Pairing of 19 active electrons in levels of a periodic 4×6 tight-binding lattice: quasi-spin bounds

The model keeps seven levels at ε = 0, 1, 2, 3, 4, 5, 6 (in model units), with room for 1, 2, 2, 6, 2, 6, 2 time-reversed pairs. Of the 19 electrons, one in level 3 stays unpaired (seniority 1), and its fixed energy 2 is left out. With p_j pairs in level j, and S₊ = Σ S_j₊ creating a pair in any state,
H = 2 p₂ + 4 p₃ + 6 p₄ + 8 p₅ + 10 p₆ + 12 p₇ − G S₊S₋, G = 0.3.
Bound the lowest energy E in this sector.

Bounds are rounded outwards (lower ones down, upper ones up), and the terms that go into them to the safe side. Gaps come from the printed numbers, unless stated otherwise.

Blocking leaves Ω = 1, 2, 1, 6, 2, 6, 2 places for 9 pairs. The levels are quasi-spins 1/2, 1, 1/2, 3, 1, 3, 1, with S_j₊S_j₋ = p_j(Ω_j − p_j + 1). The Fermi sea p = (1, 2, 1, 5, 0, 0, 0) gives E ≤ 38 − 0.3·(1·1 + 2·1 + 1·1 + 5·2) = 33.8. The total quasi-spin is ≤ 10, so its Casimir gives S₊S₋ ≤ 9·12 = 108 and E ≥ 38 − 0.3·108 = 5.6. The state φ that attains 108 fills each level to 9/20, and has energy (9/20)·144 − 32.4 ≤ 32.40.

Schur complement. The state φ draws 9 of 20 places without replacement, so its energy variance is (9·11/19)·[1256/20 − (144/20)²] ≤ 57.108. Orthogonal to φ the quasi-spin is ≤ 9, so S₊S₋ ≤ 8·11 and H ≥ 38 − 0.3·88 = 11.6. The lower root of (32.4 − E)(11.6 − E) = 57.108 gives E ≥ 9.14.

Pair vibrations (RPA). Close the lowest four levels, with ten pairs and energy 44. Let b = S_j₋/√Ω_j above and S_j₊/√Ω_j below. Then b†b is at most the number of excitations and [b, b†] ≤ 1, so Bogoliubov's sum of squares for true bosons, if stable, still bounds H from below. Give the bosons the coupling 0.09, and bound the other 0.21 of G by the Casimir. The modes solve
1/z + 2/(z − 2) + 1/(z − 4) + 6/(z − 6) + 2/(8 − z) + 6/(10 − z) + 2/(12 − z) = 1/0.09.
At z = 7.055 the left side is at most 0.1418 + 0.3957 + 0.3274 + 5.6873 + 2.1165 + 2.0374 + 0.4045 < 1/0.09, so this chemical potential is stable, and the roots below that are ≤ 0.081, 2.175, 4.089 and 7.055. Their shifts from the closed levels give the zero-point energy, and the missing pair counts at the chemical potential, so E ≥ 44 − 7.055 − (0.081 − 0) − (2.175 − 2) − (4.089 − 4) − (7.055 − 6) − 0.21·108 ≥ 12.86.

Two-level pieces. Write H as a sum of six pieces, each with one step of the spectrum and a share of G, so that E is at least the sum of their minima. With q pairs above level k, a piece is tridiagonal in q, for two quasi-spins that Perron–Frobenius makes maximal.
k | piece | quasi-spins | q | lowest ≥
1 | 2 q − 0.003 S₊S₋ | 1/2, 19/2 | 8 to 9 | 15.708
2 | 2 q − 0.036 S₊S₋ | 3/2, 17/2 | 6 to 9 | 9.137
3 | 2 q − 0.063 S₊S₋ | 2, 8 | 5 to 9 | 5.337
4 | 2 q − 0.099 S₊S₋ | 5, 5 | 0 to 9 | −4.324
5 | 2 q − 0.096 S₊S₋ | 6, 4 | 0 to 8 | −5.649
6 | 2 q − 0.003 S₊S₋ | 9, 1 | 0 to 2 | −0.271
Piece 1 has diagonal (15.709, 17.703) and off-diagonal −0.003·(√99). Shifted by −15.708, its pivots are 0.00100, 1.1 > 0.
Piece 2 has diagonal (9.3, 11.084, 13.012, 15.084) and off-diagonal −0.036·(√231, √320, √243). Shifted by −9.137, its pivots are 0.163, 0.110, 0.116, 3.2 > 0.
Piece 6 has diagonal (−0.27, 1.73, 3.742) and off-diagonal −0.003·(√180, √176). Shifted by 0.271, its pivots are 0.00100, 0.381, 4.0 > 0.
Summing all six, E ≥ 19.93.

Barta. No off-diagonal element of H is positive, so E is at least the least local energy Hψ/ψ of any ψ > 0. With the amplitude Π x_j^p_j on each placement of the 9 pairs, Hψ/ψ = Σ 2ε_j p_j − G[9 + (Σ p_j/x_j)(Σ (Ω_j − p_j) x_j)]. For x = 1, 0.908, 0.908, 0.613, 0.392, 0.315, 0.263, the five lowest of the 596 fillings p and the highest are
(0, 0, 0, 0, 1, 6, 2): 92 − 0.3·(9 + 29.204·7.794) ≥ 21.01
(0, 0, 0, 0, 2, 6, 1): 88 − 0.3·(9 + 27.952·7.665) ≥ 21.02
(1, 0, 0, 0, 2, 6, 0): 76 − 0.3·(9 + 25.15·6.928) ≥ 21.02
(1, 2, 1, 3, 2, 0, 0): 42 − 0.3·(9 + 14.3·4.255) ≥ 21.04
(1, 2, 1, 5, 0, 0, 0): 38 − 0.3·(9 + 12.461·3.813) ≥ 21.04
(0, 0, 1, 6, 0, 0, 2): 64 − 0.3·(9 + 18.494·5.49) ≥ 30.84
So E ≥ 21.01.

The projected BCS state (S₁₊ + 0.78 S₂₊ + 0.58 S₃₊ + 0.41 S₄₊ + 0.28 S₅₊ + 0.2 S₆₊ + 0.15 S₇₊)⁹|blocked⟩/9! has a squared norm of about 0.00552, the t⁹ coefficient of (1 + t) (1 + 0.6084 t)² (1 + 0.3364 t) (1 + 0.1681 t)⁶ (1 + 0.0784 t)² (1 + 0.04 t)⁶ (1 + 0.0225 t)². It has ⟨p⟩ ≈ 0.894, 1.67, 0.731, 3.39, 0.729, 1.32, 0.269 and, from unrounded values, Σ 2ε_j⟨p_j⟩ ≤ 48.8528 and ⟨S₊S₋⟩ ≥ 84.0607, so E ≤ 48.8528 − 0.3·84.0607 ≤ 23.635. Barta's least and greatest local energies Hψ/ψ for a converged ψ > 0 (596 components, 30 ms) give 23.614 ≤ E ≤ 23.615, with ⟨p⟩ ≈ 0.897, 1.68, 0.739, 3.40, 0.724, 1.29, 0.266. That upper bound is a gain of 10.185 on the sea, of which this projected state misses 0.20%.

The column G = 0.3 gives the gap from each lower bound above to 23.615, as a share of that gain. The other two use their own gains, and retuned, unrounded bounds.
method | G = 0.075 | G = 0.3 | G = 1.2 | time
Casimir | 2092% | 177% | 28% | <1 ms
Schur | 2274% | 142% | 7.6% | <1 ms
bosons | 94% | 106% | 19% | 0.2 s
two-level pieces | 281% | 36% | 2.2% | 0.2 s
Barta | 241% | 26% | 1.4% | 60 ms